Bounding H² instead of H: six Pauli strings on four qubits

Each site has a spin ½ with Pauli matrices X, Y, Z, and a string is a product of these. Enclose the lowest eigenvalue E₀ of
  (a) H = 3X₁ + 3X₁Z₂ + 3X₁Y₂ + 3Y₁Y₄ − 2Y₃Y₄ + Y₁Y₃X₄
  (b) H = X₁ + 2X₁Z₂ − 3X₁Y₂ − 2Y₁Y₄ − 2Y₃Y₄ + Y₁Y₃X₄
  (c) H = −2X₁ + 3X₁Z₂ − 4X₁Y₂ + 3Y₁Y₄ − 4Y₃Y₄ + 4Y₁Y₃X₄

Bounds are rounded outwards (lower ones down, upper ones up). Percentages come from the rounded numbers as printed.

(a) A sum Σ aP of mutually anticommuting strings squares to Σ a², so it is at least −√(Σ a²). Splitting the terms into such groups,
  3X₁Z₂ + 3X₁Y₂ + Y₁Y₃X₄ + 3Y₁Y₄ ≥ −√(9 + 9 + 1 + 9) = −2√7
  3X₁ − 2Y₃Y₄ ≥ −5 (term by term)
and E₀ ≥ −5 − 2√7 ≥ −10.2916.

In H², only commuting pairs leave cross terms:
  2(3X₁)(3X₁Z₂) = 18Z₂
  2(3X₁)(3X₁Y₂) = 18Y₂
  2(3X₁)(−2Y₃Y₄) = −12X₁Y₃Y₄
  2(3X₁Z₂)(−2Y₃Y₄) = −12X₁Z₂Y₃Y₄
  2(3X₁Y₂)(−2Y₃Y₄) = −12X₁Y₂Y₃Y₄
  2(3Y₁Y₄)(−2Y₃Y₄) = −12Y₁Y₃
So H² = 41 + 18Z₂ + 18Y₂ − 12X₁Y₃Y₄ − 12X₁Z₂Y₃Y₄ − 12X₁Y₂Y₃Y₄ − 12Y₁Y₃.

Grouping again,
  18Z₂ + 18Y₂ ≤ √(324 + 324) = 18√2
  −12Y₁Y₃ − 12X₁Z₂Y₃Y₄ − 12X₁Y₂Y₃Y₄ ≤ √(144 + 144 + 144) = 12√3
  −12X₁Y₃Y₄ ≤ 12
Thus H² ≤ 53 + 18√2 + 12√3 and E₀ ≥ −9.962.

For an upper bound, take these blocks side by side (unnormalized, with Z = 1 on ↑):
  5|↑↑↑⟩ − 5i|↑↑↓⟩ + 2i|↑↓↑⟩ + 2|↑↓↓⟩ + (−4 + 2i)|↓↑↑⟩ + (2 + 5i)|↓↑↓⟩ + (−1 − 2i)|↓↓↑⟩ + (−2 + i)|↓↓↓⟩ on sites 1, 2 and 4, with ⟨X₁⟩ = −106/117, ⟨Y₄⟩ = −116/117, ⟨X₁Y₂⟩ = −76/117, ⟨X₁Z₂⟩ = −74/117, ⟨Y₁X₄⟩ = 10/117, ⟨Y₁Y₄⟩ = −16/39
  |↑⟩ − i|↓⟩ on site 3, with ⟨Y₃⟩ = −1
A term's mean is the product of its parts' means in the blocks. This gives ⟨H⟩ = 3·(−106/117) + 3·(−74/117) + 3·(−76/117) + 3·(−16/39) − 2·(−1)·(−116/117) + (10/117)·(−1) = −1154/117 ≤ −9.8632.

Hence −9.962 ≤ E₀ ≤ −9.8632, a gap of 1.0% of the trial energy's depth below the spectrum's mean (at 0). Numerically (uncertified) E₀ ≈ −9.8901, so the lower bound has 73% of the slack.

(b) Grouping the terms,
  2X₁Z₂ − 3X₁Y₂ + Y₁Y₃X₄ − 2Y₁Y₄ ≥ −√(4 + 9 + 1 + 4) = −3√2
  X₁ − 2Y₃Y₄ ≥ −3 (term by term)
and E₀ ≥ −3 − 3√2 ≥ −7.2427.

The cross terms are
  2(X₁)(2X₁Z₂) = 4Z₂
  2(X₁)(−3X₁Y₂) = −6Y₂
  2(X₁)(−2Y₃Y₄) = −4X₁Y₃Y₄
  2(2X₁Z₂)(−2Y₃Y₄) = −8X₁Z₂Y₃Y₄
  2(−3X₁Y₂)(−2Y₃Y₄) = 12X₁Y₂Y₃Y₄
  2(−2Y₁Y₄)(−2Y₃Y₄) = 8Y₁Y₃
So H² = 23 + 4Z₂ − 6Y₂ − 4X₁Y₃Y₄ − 8X₁Z₂Y₃Y₄ + 12X₁Y₂Y₃Y₄ + 8Y₁Y₃.

Grouping again,
  4Z₂ − 6Y₂ ≤ √(16 + 36) = 2√13
  8Y₁Y₃ − 8X₁Z₂Y₃Y₄ + 12X₁Y₂Y₃Y₄ ≤ √(64 + 64 + 144) = 4√17
  −4X₁Y₃Y₄ ≤ 4
Thus H² ≤ 27 + 2√13 + 4√17 and E₀ ≥ −7.1207.

For an upper bound, take these blocks side by side:
  6|↑↑↑⟩ − 5i|↑↑↓⟩ − 3i|↑↓↑⟩ − 3|↑↓↓⟩ + (−5 − 2i)|↓↑↑⟩ + (−2 + 6i)|↓↑↓⟩ + (−1 + 3i)|↓↓↑⟩ + (3 + i)|↓↓↓⟩ on sites 1, 2 and 4, with ⟨X₁⟩ = −13/14, ⟨Y₄⟩ = −83/84, ⟨X₁Y₂⟩ = 11/14, ⟨X₁Z₂⟩ = −1/2, ⟨Y₁X₄⟩ = 11/84, ⟨Y₁Y₄⟩ = 1/3
  |↑⟩ − i|↓⟩ on site 3, with ⟨Y₃⟩ = −1
This gives ⟨H⟩ = −13/14 + 2·(−1/2) − 3·(11/14) − 2·(1/3) − 2·(−1)·(−83/84) + (11/84)·(−1) = −593/84 ≤ −7.0595.

Hence −7.1207 ≤ E₀ ≤ −7.0595, a gap of 0.87% of the trial energy's depth below the spectrum's mean (at 0). Numerically E₀ ≈ −7.0919, so the upper bound has 53% of the slack.

(c) Grouping the terms,
  3X₁Z₂ − 4X₁Y₂ + 4Y₁Y₃X₄ + 3Y₁Y₄ ≥ −√(9 + 16 + 16 + 9) = −5√2
  −2X₁ − 4Y₃Y₄ ≥ −6 (term by term)
and E₀ ≥ −6 − 5√2 ≥ −13.0711.

The cross terms are
  2(−2X₁)(3X₁Z₂) = −12Z₂
  2(−2X₁)(−4X₁Y₂) = 16Y₂
  2(−2X₁)(−4Y₃Y₄) = 16X₁Y₃Y₄
  2(3X₁Z₂)(−4Y₃Y₄) = −24X₁Z₂Y₃Y₄
  2(−4X₁Y₂)(−4Y₃Y₄) = 32X₁Y₂Y₃Y₄
  2(3Y₁Y₄)(−4Y₃Y₄) = −24Y₁Y₃
So H² = 70 − 12Z₂ + 16Y₂ + 16X₁Y₃Y₄ − 24X₁Z₂Y₃Y₄ + 32X₁Y₂Y₃Y₄ − 24Y₁Y₃.

Grouping again,
  −12Z₂ + 16Y₂ ≤ √(144 + 256) = 20
  −24Y₁Y₃ − 24X₁Z₂Y₃Y₄ + 32X₁Y₂Y₃Y₄ ≤ √(576 + 576 + 1024) = 8√34
  16X₁Y₃Y₄ ≤ 16
Thus H² ≤ 106 + 8√34 and E₀ ≥ −12.3551.

For an upper bound, start from the uniform mixture with X₁ = Y₃Y₄ = 1, Z₂ = −1. With c = cos θ and s = sin θ, U = exp(iθG/2) has U†PU = cP + i·sPG if P anticommutes with G. Apply U in turn for
  G = X₂, c₁ = 3/5, s₁ = −4/5
  G = Y₁Z₄, c₂ = 12/13, s₂ = −5/13
  G = Z₁Y₄, c₃ = 12/13, s₃ = 5/13
Only products of the fixed strings have nonzero means in the starting state, so ⟨X₁⟩ = c₂c₃ = 144/169, ⟨X₁Z₂⟩ = −c₁c₂c₃ = −432/845, ⟨X₁Y₂⟩ = −s₁c₂c₃ = 576/845, ⟨Y₁Y₄⟩ = −c₂s₃ = −60/169, ⟨Y₃Y₄⟩ = c₂ = 12/13, ⟨Y₁Y₃X₄⟩ = s₂ = −5/13. This gives ⟨H⟩ = −2·(144/169) + 3·(−432/845) − 4·(576/845) + 3·(−60/169) − 4·(12/13) + 4·(−5/13) = −2072/169 ≤ −12.2603.

Hence −12.3551 ≤ E₀ ≤ −12.2603, a gap of 0.77% of the trial energy's depth below the spectrum's mean (at 0). Numerically E₀ ≈ −12.2852, so the lower bound has 74% of the slack.